Strictly correlated electrons in Tc⁺ 1s² (2s,2p)⁸ (3s,3p)⁸ 3d¹⁰ (4s,4p)⁸ 4d⁶

In the continuum and atomic units, Tc⁺ is given a spherical model density ρ by Slater's rules, with ζ rounded to two decimals. Each shell's radial distribution is ∝ r²ⁿ exp(−2ζr): 1s² has n = 1, ζ = 43 − 0.3 = 42.7; (2s,2p)⁸ has n = 2, ζ = (43 − 7·0.35 − 2·0.85)/2 → 19.43; (3s,3p)⁸ has n = 3, ζ = (43 − 7·0.35 − 8·0.85 − 2)/3 → 10.58; 3d¹⁰ has n = 3, ζ = (43 − 9·0.35 − 18)/3 → 7.28; (4s,4p)⁸ has n = 3.7, ζ = (43 − 7·0.35 − 18·0.85 − 10)/3.7 → 4.12; 4d⁶ has n = 3.7, ζ = (43 − 5·0.35 − 36)/3.7 → 1.42. Pairs at distance d repel with w = 1/d. V is the least mean repulsion of any plan, a joint distribution of the 42 positions with density ρ.

Bounds on V and on integrals are rounded outwards (lower ones down, upper ones up), and percentages come from the printed numbers unless stated otherwise. The tangent's constant term is rounded down.

Per electron, the shells have
shell | ⟨1/r⟩ | ⟨r⟩ | ⟨r²⟩ | mean 1/d with itself and later shells
1s | 42.7 | 0.0351 | 0.00165 | 26.69, 9.494, 3.526, 2.427, 1.114, 0.3838
2sp | 9.71 | 0.129 | 0.0199 | 7.059, 3.445, 2.412, 1.113, 0.3838
3sp | 3.53 | 0.331 | 0.125 | 2.731, 2.171, 1.107, 0.3838
3d | 2.43 | 0.481 | 0.264 | 1.879, 1.083, 0.3837
4sp | 1.11 | 1.02 | 1.16 | 0.8864, 0.3811
4d | 0.384 | 2.96 | 9.79 | 0.3055
The Hartree energy is U = ½∬ρρ/d ≈ 2·26.69 + 16·9.494 + 16·3.526 + 20·2.427 + 16·1.114 + 12·0.3838 + 32·7.059 + 64·3.445 + 80·2.412 + 64·1.113 + 48·0.3838 + 32·2.731 + 80·2.171 + 64·1.107 + 48·0.3838 + 50·1.879 + 80·1.083 + 60·0.3837 + 32·0.8864 + 48·0.3811 + 18·0.3055 ≈ 1668. The unrounded terms give 1667.761, which is used below.

A first bound uses only ∫r²ρ ≈ 2·0.001645 + 8·0.01987 + 8·0.1251 + 10·0.2642 + 8·1.163 + 6·9.790 ≈ 71.85. As Σ_{i<j} d² = 42Σ|r_i|² − |Σr_i|², the mean d² of the 861 pairs is at most (2/41)·71.85 ≈ 3.505, and since w is falling and convex in d², V is at least 861 times w at that d²: V ≥ 459.

For a closed-form bound, project each position stereographically to a unit vector X in four dimensions, with r = 0.22 on the equator. Then 1/d = cc′/|X − X′| for c² = 0.44/(0.0484 + r²). By its tangent in |X − X′|² near 1.45², 1/|X − X′| is at least 0.7064 + 0.328 X·X′. The pair sums are squares of Σc and ΣcX less self-terms, and a mean square is at least the squared mean. With ∫ρc ≥ 61.38, ∫ρc² ≤ 122.7 and |∫ρcX| ≥ 0.67, this gives V ≥ ½[0.7064(61.38² − 122.7) + 0.328(0.67² − 122.7)] ≥ 1267.

Upper bounds. The mean number N(r) within r is 1, 2, … at r = 0.0300, 0.0504, 0.0699, 0.0870, 0.103, 0.118, 0.134, 0.151, 0.170, 0.190, 0.211, 0.234, 0.256, 0.277, 0.299, 0.320, 0.341, 0.363, 0.385, 0.408, 0.432, 0.458, 0.486, 0.517, 0.551, 0.591, 0.636, 0.688, 0.749, 0.819, 0.898, 0.988, 1.09, 1.22, 1.38, 1.63, 2.02, 2.44, 2.84, 3.29, 3.92. Cut ρ into 4200 thin shells of equal weight, deal them into 100 equally likely configurations, optimize each one's angles and rotate it at random. Placing electrons at N(r) = t, 1 + t, 2 + t, … for 0 < t < 1 gives V ≤ 1452.22, the zigzag t, 2 − t, 2 + t, 4 − t, 4 + t, … gives 1450.31, and annealing the deal gives 1449.81 (76 s).

Lower bounds. Suppose w ≥ g = u(r) + u(r′) + Σ_{l≤L} K_l(r, r′) P_l(cos θ) at all radii and mutual angles θ, where each kernel K_l is positive semidefinite. Summed over all pairs and self-pairs, its term is a sum of squared multipole moments, which average at least those of ρ (zero for l > 0). So V ≥ 41∫ρu + ½∬ρρK₀ − ½Σ∫ρK_l(r, r). A semidefinite program finds g in 22 radial splines, and interval arithmetic checks it everywhere, lowering it slightly where needed. Gaps to the best plan are relative to U − V ≈ 218:
L | unknowns | V ≥ | gap | time | g at r = r′ = 0.43
0 | 253 | 1113.56 | 154% | 10 s | 1.16
1 | 506 | 1377.79 | 33% | 21 s | 1.64 + 0.75 cos θ
2 | 759 | 1424.98 | 11% | 23 s | 1.79 + 0.96 cos θ + 0.33 P₂
3 | 1012 | 1443.35 | 3.0% | 25 s | 1.90 + 1.17 cos θ + 0.58 P₂ + 0.22 P₃
4 | 1265 | 1447.23 | 1.2% | 28 s | 1.95 + 1.28 cos θ + 0.72 P₂ + 0.33 P₃ + 0.10 P₄
6 | 1771 | 1448.09 | 0.79% | 38 s | 1.98 + 1.33 cos θ + 0.79 P₂ + 0.40 P₃ + 0.16 P₄ + 0.04 P₅
8 | 2277 | 1448.14 | 0.77% | 56 s | 1.98 + 1.33 cos θ + 0.79 P₂ + 0.40 P₃ + 0.16 P₄ + 0.04 P₅
Terms of g under 0.005 in size are left out.

So 1448.14 ≤ V ≤ 1449.81, and rounding outwards, −219.63 ≤ V − U ≤ −217.95. What follows is uncertified. In the best plan, multipole fluctuations account for 2% of the unrounded gap (l = 2), 3% (l = 3), 3% (l = 4) and 3% (l = 5). The rest is any other l, w − g on the plan's pairs, and discretization. The point-charge-plus-continuum model of V − U, −1.451∫ρ^(4/3) + 0.005317∫|∇ρ|²/ρ^(4/3) ≈ −225.90 + 7.63 = −218.27, lies inside that bracket.

The bound's derivative approximates the Kantorovich potential v = δV/δρ; a trap −v would balance the repulsion. The last three columns are averages over the best plan, for an electron at r and for the count within r:
r | N(r) | ρ | v − v(5.1) | r² × outward force | distance to nearest neighbour | count's variance
0.013 | 0.20 | 16571 | 164 | 0.05 | 0.059 | 0.2
0.022 | 0.60 | 8056 | 160 | 0.20 | 0.056 | 0.2
0.1 | 4.83 | 516 | 124 | 3.85 | 0.095 | 0.4
0.18 | 9.52 | 121 | 98.8 | 8.10 | 0.15 | 0.9
0.28 | 14.12 | 47 | 78.7 | 12.78 | 0.22 | 1.1
0.38 | 18.79 | 25 | 64.9 | 16.97 | 0.28 | 0.8
0.49 | 23.14 | 11 | 53.8 | 20.80 | 0.33 | 1.0
0.68 | 27.86 | 3.1 | 40.7 | 25.41 | 0.46 | 1.6
1 | 32.12 | 0.82 | 27.7 | 29.94 | 0.69 | 0.9
2 | 36.95 | 0.047 | 11.4 | 35.40 | 1.5 | 0.5
4.3 | 41.39 | 0.0035 | 1.48 | 39.11 | 3.4 | 0.2
5.1 | 41.81 | 0.00091 | 0 | 39.47 | 4.1 | 0.2

How closely the rounded series for g follow w at r = r′ = 0.43 (rounded and not yet lowered, they can slightly exceed it):
θ | w | L = 1 | L = 2 | L = 4 | L = 8
15° | 8.91 | 2.36 | 3.01 | 4.17 | 4.43
30° | 4.49 | 2.29 | 2.83 | 3.62 | 3.75
45° | 3.04 | 2.17 | 2.55 | 2.94 | 2.97
60° | 2.33 | 2.02 | 2.23 | 2.33 | 2.33
75° | 1.91 | 1.83 | 1.91 | 1.89 | 1.91
90° | 1.64 | 1.64 | 1.63 | 1.63 | 1.65
105° | 1.47 | 1.45 | 1.41 | 1.46 | 1.47
120° | 1.34 | 1.27 | 1.27 | 1.34 | 1.34
150° | 1.20 | 0.99 | 1.16 | 1.19 | 1.20
180° | 1.16 | 0.89 | 1.16 | 1.16 | 1.16

Each program's dual is a relaxed pair distribution. In any plan 42 + 2⟨Σ_{i<j} P_l(cos θ)⟩ is a mean square, but these distributions need to keep it nonnegative only for l ≤ L:
l | L = 1 | L = 2 | L = 4 | L = 8 | plan
1 | 0.2 | 0.2 | 0.2 | 0.2 | 0.1
2 | −792 | 1.5 | 1.7 | 1.9 | 1.9
3 | 100 | −783 | 4 | 2.9 | 4
4 | 650 | 534 | 15 | 14 | 13
5 | −28 | 10 | −216 | 31 | 33
6 | −436 | 556 | 319 | 58 | 53